The ground-state spin of spins 5/2 on a triangulated polyhedron with 10 vertices

All 10 sites have spin s = 5/2. H = Σ J Sᵢ·Sⱼ over 24 bonds:
J = 1 on the path 1–2–…–10, 1–3, 1–4, 2–4, 2–5, 2–9, 3–8, 3–9, 4–8, 5–7, 5–8, 5–9, 6–9, 6–10, 7–10, 8–10
Without diagonalizing, which total spin from 0 to 25 has the least energy E(S)? M is the total Sᶻ.

Bounds are rounded outwards (lower ones down, upper ones up). Differences and the percentage come from the printed bounds.

Lieb–Mattis fails on the loop 1–2–3–1, with its 3 antiferromagnetic bonds. A best collinear state turns 2, 3, 6, 8 down and frustrates 1–4, 2–3, 3–8, 4–5, 5–7, 5–9, 7–10, 9–10, for an energy −150 + 2×50 = −50 and |M| = 5. Others tie with it at |M| = 0.

S(A) sums the spins on the sites A, and a ⊗ b → c gives the sizes of two spins and of their sum. In a coupled state Sᵢ acts as gᵢS(A) (projection theorem), with g = 1 at first. Joining A to B adds the energy K times the product S(A)·S(B), where K = Σ J gᵢgⱼ over the bonds between them:
  Align S(2,6,8) to 15/2: g = 1/3.
  Align S(3,5,10) to 15/2: g = 1/3.
  Align S(7,9) to 5: g = 1/2.
  S(2,6,8) with S(3,5,10), 15/2 ⊗ 15/2 → 7: product (56 − 63.75 − 63.75)/2 = −35.75, K = 7×1×(1/3)×(1/3) = 7/9, energy −1001/36; g scales by 1/2 and 1/2.
  S(2,3,5,6,8,10) with S(7,9), 7 ⊗ 5 → 2: product (6 − 56 − 30)/2 = −40, K = 10×1×(1/6)×(1/2) = 5/6, energy −100/3; g scales by (56 − 40)/6 = 8/3 and −5/3.
  S(2,3,5…10) with S₄, 2 ⊗ 5/2 → 3/2: product (3.75 − 6 − 8.75)/2 = −5.5, K = 4×1×(4/9) = 16/9, energy −88/9; g scales by (6 − 5.5)/3.75 = 2/15 and 13/15.
  S₁ with S(2…10), 5/2 ⊗ 3/2 → 1: product (2 − 8.75 − 3.75)/2 = −5.25, K = 2×1×(8/135) + 1×(13/15) = 133/135, energy −931/180.
So min E ≤ −1001/36 − 100/3 − 88/9 − 931/180 = −3424/45, with S = 1. A matrix-product state certifies E(0) ≤ −79.301. Any sector with a lower bound above that is out.

Split H − 5M into solvable pieces, whose minima add up to a lower bound. M′ is a piece's own M:
  0.5 S(2,5,9)² − 1.25M′ is least at spin 1/2: 0.5×0.75 − 1.25×(1/2) = −0.25; likewise S(3,8,9)² and S(4,5,8)²
  0.5 S(5,6,7)² − 2.5M′ is least at spin 3/2: 0.5×3.75 − 2.5×(3/2) = −1.875; likewise S(6,9,10)² and S(7,8,10)²
  0.5 S(1,2,3,4)² − 3.75M′ is least at spin 3: 0.5×12 − 3.75×3 = −5.25
The pieces' fields total 3.75 on 1; 3.75 + 1.25 = 5 on 2, 3, 4; 2.5 + 2×1.25 = 5 on 5, 8, 9; 2×2.5 = 5 on 6, 7, 10. The field missing on single spins costs at most 1.25×(5/2) = 3.125. Subtract the squares' s(s+1) terms, 96.25. The sum is −3×0.25 − 3×1.875 − 5.25 − 3.125 − 96.25 = −111, so at M = S, E(S) ≥ −111 + 5S. That reaches −79.301 at S ≈ 6.34, and excludes S ≥ 7.

A moment bound minimizes ⟨H⟩ requiring only ⟨O†O⟩ ≥ 0 for spin polynomials O of a given degree (at degree 3, scalars and vectors on connected sites), and that S² acts as S(S+1) in the moments used. Optimality adds two facts about a sector's lowest state: ⟨[H, Sᵢ·Sⱼ×Sₖ]⟩ = 0, and ⟨[O, [H, O]]⟩ ≥ 0 for O = Σ c Sᵢ·Sⱼ. Certified bounds on E(S) (costs are for S = 0), with a dash where one wasn't run:
S | multiplets | degree 1 (12 moments, <0.1 s) ≥ | degree 2 (216, 0.1 s) ≥ | + optimality (216, 0.2 s) ≥ | + degree 3 (1996, 5 s) ≥ | trial ≤
0 | 70,146 | −96.023 | −80.503 | −80.344 | −79.640 | −79.301
1 | 204,050 | −96.084 | −80.298 | −80.146 | −79.505 | −79.184
2 | 319,725 | −95.271 | −79.401 | −79.238 | – | –
3 | 407,925 | −93.774 | −77.777 | – | – | –
4 | 463,155 | −91.605 | −75.449 | – | – | –
5 | 484,155 | −88.767 | −72.450 | – | – | –
6 | 473,670 | −85.258 | −68.781 | – | – | –
The spins not listed are already excluded.

Degree 1 removes none; degree 2 removes S = 3 to 6; optimality removes S = 2; degree 3 removes none. E(0) is enclosed to 0.339 (0.43% of 79.301). The bounds don't decide between S = 0 and 1. The trial energy for S = 1 is 0.117 above that for 0, and E(1) is enclosed to 0.321.

Uncertified, symmetrized ⟨Sᵢ·Sⱼ⟩ at S = 0 in the last relaxation (trial state in brackets), for one bond of each symmetry class: −3.20 (−3.09) on 1–2, −2.02 (−2.13) on 2–3, −3.66 (−3.60) on 2–5, −3.63 (−3.62) on 5–6, −3.10 (−3.14) on 5–8, −3.63 (−3.64) on 6–7.